Random springs in a harmonic stacked kagome lattice: the zero-point energy

Atoms of mass 1 on the infinite stacked kagome lattice (kagome layers directly above one another) have one displacement x each. A site has 4 in-plane bonds and 2 interlayer bonds. A bond costs ½K(x_i − x_j)², with K = 10 (in-plane) and 1 (interlayer). Independently, with probability 1/3, each interlayer bond has its stiffness multiplied by 1/9.
Bound the quantum ground-state energy per atom, e, with ħ = 1.

Bounds and ranges, including those in percent, are rounded outwards (lower ends down, upper ends up). Gaps and other percentages come from the printed bounds.

Let ξ = 1 or 1/9 be the factor on an interlayer bond's stiffness, so that ξ_k = ⟨ξᵏ⟩ = 19/27, 163/243, 1459/2187, 13123/19683. With D the force-constant matrix in mass-weighted coordinates, e = ½ tr √D per atom. This is 3.109902 to 3.110043 if every ξ = 1, and 3.026220 to 3.026526 if every ξ = 1/9. It is jointly concave in the ξ's and, as a trace norm, jointly convex in their square roots. By Jensen's inequality, the uniform crystal with ξ = 19/27 gives e ≤ 3.08310, and that with ξ = 49/81 = ⟨√ξ⟩² gives e ≥ 3.07378. Raising one ξ lowers D^(−1/2), and with it the slope of e in any other, so e is also concave in the probability. Two pure domains thus give e ≥ 2/3 × 3.109902 + 1/3 × 3.026220 ≥ 3.08200.

At most μ₀ = 1 mode per atom can have ω > 0. The moments μ_k = tr Dᵏ per atom are sums over closed walks on the springs. Staying on one has the weight K(1/m_i + 1/m_j), and stepping to another at the same atom ±K/m. Using one interlayer bond j times brings a factor ξ_j:
μ₁ = 40 + 2ξ₁ = 1118/27
μ₂ = 2000 + 160ξ₁ + 4ξ₂ + 2ξ₁² = 1542758/729
μ₃ = 108000 + 12000ξ₁ + 480ξ₂ + 240ξ₁² + 8ξ₃ + 12ξ₁ξ₂ = 85217380/729
μ₄ = 6040000 + 864000ξ₁ + 44800ξ₂ + 27200ξ₁² + 1280ξ₃ + 1920ξ₁ξ₂ + 16ξ₄ + 32ξ₁ξ₃ + 18ξ₂² + 4ξ₁²ξ₂ ≈ 6693316

Now 2e sums ω over the modes, and μ_k sums ω²ᵏ. By Hölder's inequality, e ≤ ½√(μ₀μ₁) ≤ 3.2175 and e ≥ ½√(μ₁³/μ₂) ≥ 2.8960. Polynomials that are nonnegative for ω ≥ 0 and have no odd power beyond ω, summed over the modes, do better:
(ω − 4)²(ω − 8)²(ω² + 24ω + 176) = ω⁶ − 192ω⁴ + 19200ω² − 110592ω + 180224 ≥ 0, so 221184e ≤ 180224μ₀ + 19200μ₁ − 192μ₂ + μ₃, or e ≤ 3.1007.
ω(ω − 5)²(ω − 8)²(209ω³ + 5434ω² + 50441ω + 175760) = 209ω⁸ − 38802ω⁶ + 2673089ω⁴ − 102084800ω² + 281216000ω ≥ 0, so 562432000e ≥ 102084800μ₁ − 2673089μ₂ + 38802μ₃ − 209μ₄, or e ≥ 3.0350.

Such polynomials with n double roots need the moments up to μ_2n, and the best roots are Gauss nodes. The moments are exact, from an expansion in the fluctuations of ξ with the listed number of terms.
n | μ_2n/μ_(2n−1) | terms | e ≥ | e ≤ | gap/upper bound | seconds from n − 1 to n
2 | 57.3 | 76 | 3.041 | 3.098 | 1.8% | 0.003
3 | 59.2 | 450 | 3.0689 | 3.0871 | 0.59% | 0.008
4 | 60.1 | 2508 | 3.0765 | 3.0842 | 0.25% | 0.03
5 | 60.6 | 13526 | 3.0797 | 3.0835 | 0.12% | 0.1
6 | 60.9 | 71814 | 3.08107 | 3.08312 | 0.066% | 0.6
8 | 61.3 | 1968984 | 3.08216 | 3.08290 | 0.024% | 19
In all, 3.08216 ≤ e ≤ 3.08290.

The random mixture lies at most 0.029% above two pure domains. At other probabilities, with n = 7 or the domains for the lower bound:
probability | μ₁ | μ₂ | e ≥ | e ≤ | excess over domains
0.1 | 1882/45 | 2151.0 | 3.10153 (domains) | 3.10209 | at most 0.018%
0.25 | 374/9 | 6386/3 | 3.08898 (domains) | 3.08983 | at most 0.028%
0.5 | 370/9 | 169414/81 | 3.06806 (domains) | 3.06918 | at most 0.037%
0.75 | 122/3 | 55474/27 | 3.04714 (domains) | 3.04822 | at most 0.036%
0.9 | 40.4 | 2032.5 | 3.03458 (domains) | 3.03545 | at most 0.029%